Handy–Bessis bounds for the well x⁸ + 6x⁴ + x²

A particle on the whole line has H = ½p² + V, with V = x⁸ + 6x⁴ + x² and ħ = m = 1. Bound the lowest level, E₀.

Bounds, including derived ones, are rounded outwards (lower ones down, upper ones up). Widths come from the printed numbers.

The lowest state has no node, so μₜ = ∫xᵗψ dx are the moments of a positive measure. For a test function h, (H − E)h = R with
  R = −0.5h″ + (x⁸ + 6x⁴ + x² − E)h.
At E = E₀, ∫Rψ dx = 0. Taking h = xᵗ for even t gives
  μₜ₊₈ + 6μₜ₊₄ + μₜ₊₂ − Eμₜ − 0.5t(t − 1)μₜ₋₂ = 0
With μ₀ = 1, in terms of E, μ₂, μ₄ and μ₆,
  μ₈ = E − μ₂ − 6μ₄
  μ₁₀ = 1 + Eμ₂ − μ₄ − 6μ₆
  μ₁₂ = −6E + 12μ₂ + 36μ₄ + Eμ₄ − μ₆
  μ₁₄ = −6 − E + μ₂ − 6Eμ₂ + 27μ₄ + 36μ₆ + Eμ₆
  μ₁₆ = −1 + 36E + E² − 72μ₂ − 2Eμ₂ − 215μ₄ − 12Eμ₄ + 40μ₆

Their Hankel matrix must be positive. For instance,
  μ₄μ₈ − μ₆² = Eμ₄ − μ₂μ₄ − 6μ₄² − μ₆² ≥ 0
  μ₆μ₁₀ − μ₈² = −E² + 2Eμ₂ + 12Eμ₄ + μ₆ − μ₂² − 12μ₂μ₄ + Eμ₂μ₆ − 36μ₄² − μ₄μ₆ − 6μ₆² ≥ 0
Where that fails, some h has R > 0, which the integral above forbids at E₀. At E = 1.15,
  h = x⁴ − 2.6x² + 2.2
  h″ = 12x² − 5.2
  R = x¹² − 2.6x¹⁰ + 8.2x⁸ − 14.6x⁶ + 9.45x⁴ − 0.81x² + 0.07
R is positive, with minimum 0.051 at x ≈ ±0.219. As h > 0 too, the local energy E + R/h exceeds E, and E₀ > 1.15 (Barta).
At E = 1.5,
  h = x⁶ − 6x⁴ + 12.2x² − 8.2
  h″ = 30x⁴ − 72x² + 24.4
  R = x¹⁴ − 6x¹² + 18.2x¹⁰ − 43.2x⁸ + 65.7x⁶ − 43x⁴ + 9.5x² + 0.1
R is positive, with minimum 0.059 at x ≈ ±0.749. Here h changes sign at x ≈ ±1.24. Kept only where h < 0, so that hR < 0, the test function is a trial state of energy below E, so E₀ < 1.5.
The table has the best bounds found as more moments are used, each with an exactly checked h. Diagonalization guides the search for E. The interval's width is relative to the first excitation energy, E₁ − E₀ ≈ 3.48.

moments up to | largest parity block | E₀ | width | seconds
x⁸ | 3 | ≥ −0.1 | — | 0.03
x¹⁰ | 3 | ≥ −0.1 | — | 0.03
x¹² | 4 | ≥ 1.22 | — | 0.04
x¹⁴ | 4 | [1.22, 1.48] | 0.075 | 0.04
x¹⁶ | 5 | [1.29, 1.46] | 0.049 | 0.04
x²⁰ | 6 | [1.374, 1.3970] | 0.0066 | 0.05
x²⁴ | 7 | [1.39370, 1.39397] | 7.8×10⁻⁵ | 0.07
x²⁸ | 8 | [1.393820, 1.393887] | 1.9×10⁻⁵ | 0.07
x³² | 9 | [1.3938426, 1.393856] | 3.9×10⁻⁶ | 0.09
x⁴⁰ | 11 | [1.39384511, 1.39384516] | 1.4×10⁻⁸ | 0.1

Any positive factor may multiply both the measure and the test function, which changes the recursion. With moments up to x¹⁴, and factors scaled to the diagonalized state's size:

factor | E₀ | width
exp(−0.7x²) | [1.33, 1.59] | 0.075
exp(−2x²) | [1.32, 1.411] | 0.026
exp(−4x²) | [1.377, 1.63] | 0.073
exp(−x⁴) | [−22.6, 1.76] | 7.0
exp(−2x⁴) | ≤ 1.76 | —
exp(−6x⁴) | ≤ 2.2 | —

With the factor exp(−2x²),
  R = −0.5h″ + 4xh′ + (x⁸ + 6x⁴ − 7x² + 2 − E)h
  μₜ₊₈ + 6μₜ₊₄ − 7μₜ₊₂ + [2(2t + 1) − E]μₜ − 0.5t(t − 1)μₜ₋₂ = 0
At E = 1.3,
  h = x⁶ − 10x⁴ + 30x² + 44
  h′ = 6x⁵ − 40x³ + 60x
  h″ = 30x⁴ − 120x² + 60
  R = x¹⁴ − 10x¹² + 36x¹⁰ − 23x⁸ + 274.7x⁶ − 128x⁴ + 13x² + 0.8
R is positive, with minimum 0.28 at x ≈ ±0.502. Also h > 0, so E₀ > 1.3.
At E = 1.5,
  h = x⁴ − x² − 1.8
  h′ = 4x³ − 2x
  h″ = 12x² − 2
  R = x¹² − x¹⁰ + 4.2x⁸ − 13x⁶ + 12.7x⁴ − 1.9x² + 0.1
R is positive, with minimum 0.022 at x ≈ ±0.293. Here h changes sign at x ≈ ±1.39, so E₀ < 1.5.

moments up to | E₀ with this factor | width | seconds
x⁸ | ≥ 0.05 | — | 0.02
x¹⁰ | [1.21, 2.4] | 0.34 | 0.02
x¹² | [1.21, 1.46] | 0.072 | 0.03
x¹⁴ | [1.32, 1.411] | 0.026 | 0.03
x¹⁶ | [1.3895, 1.411] | 0.0062 | 0.04
x²⁰ | [1.3927, 1.39423] | 4.4×10⁻⁴ | 0.04
x²⁴ | [1.393810, 1.39395] | 4.0×10⁻⁵ | 0.04
x²⁸ | [1.393835, 1.3938482] | 3.8×10⁻⁶ | 0.05
x³² | [1.39384488, 1.3938462] | 3.8×10⁻⁷ | 0.07
x⁴⁰ | [1.39384514, 1.39384516] | 5.7×10⁻⁹ | 0.1

Perturbation theory about the oscillator 8x², whose lowest state is exp(−2x²), multiplies that state by 1 + h₁ + h₂ + …, with
  h₁ = (6981x² − 5028x⁴ − 448x⁶ − 384x⁸)/12288
  h₂ = (465528420x² + 1189272105x⁴ − 1697474520x⁶ + 905162160x⁸ + 122793216x¹⁰ + 165401600x¹² + 17940480x¹⁴ + 5160960x¹⁶)/10569646080
Its partial sums, of the terms as rounded, compare with the best bounds on E₀ as follows.

order | energy term | sum | (sum − nearer bound)/(E₁ − E₀)
0 and 1 | 5865/4096 ≈ 1.43188 | 1.43188 | 0.011
2 | ≈ −0.04404 | 1.38784 | −0.0017
3 | ≈ 0.03003 | 1.41787 | 0.0069
4 | ≈ −0.15162 | 1.26625 | −0.037
5 | ≈ 1.27626 | 2.54251 | 0.33
6 | ≈ −18.10395 | −15.56144 | −4.9

Let E* be the lowest level for odd states. With test functions x exp(−2x²) h,
  R = −0.5h″ + (4x − x⁻¹)h′ + (x⁸ + 6x⁴ − 7x² + 6 − E)h
  μₜ₊₈ + 6μₜ₊₄ − 7μₜ₊₂ + [2(2t + 3) − E]μₜ − 0.5t(t + 1)μₜ₋₂ = 0
  μ₈ = −6 + E + 7μ₂ − 6μ₄
  μ₁₀ = 3 − 14μ₂ + Eμ₂ + 7μ₄ − 6μ₆
  μ₁₂ = 36 − 6E − 32μ₂ + 14μ₄ + Eμ₄ + 7μ₆
At E = 4.65,
  h = x⁶ − 6x⁴ + 6x² + 14
  h′ = 6x⁵ − 24x³ + 12x
  h″ = 30x⁴ − 72x² + 12
  R = x¹⁴ − 6x¹² + 12x¹⁰ − 29x⁸ + 103.35x⁶ − 83.1x⁴ + 18.1x² + 0.9
R is positive, with minimum 0.57 at x ≈ ±0.700. Also h > 0, so E* > 4.65.
At E = 4.98,
  h = x⁴ − 0.8x² − 2
  h′ = 4x³ − 1.6x
  h″ = 12x² − 1.6
  R = x¹² − 0.8x¹⁰ + 4x⁸ − 11.8x⁶ + 10.62x⁴ − 3.216x² + 0.36
R is positive, with minimum 0.049 at x ≈ ±0.482. Here h changes sign at x ≈ ±1.37, so E* < 4.98.
Moments up to x⁴⁰ put E* in [4.87744492, 4.87744501], and E* − E₀ in [3.48359976, 3.48359987].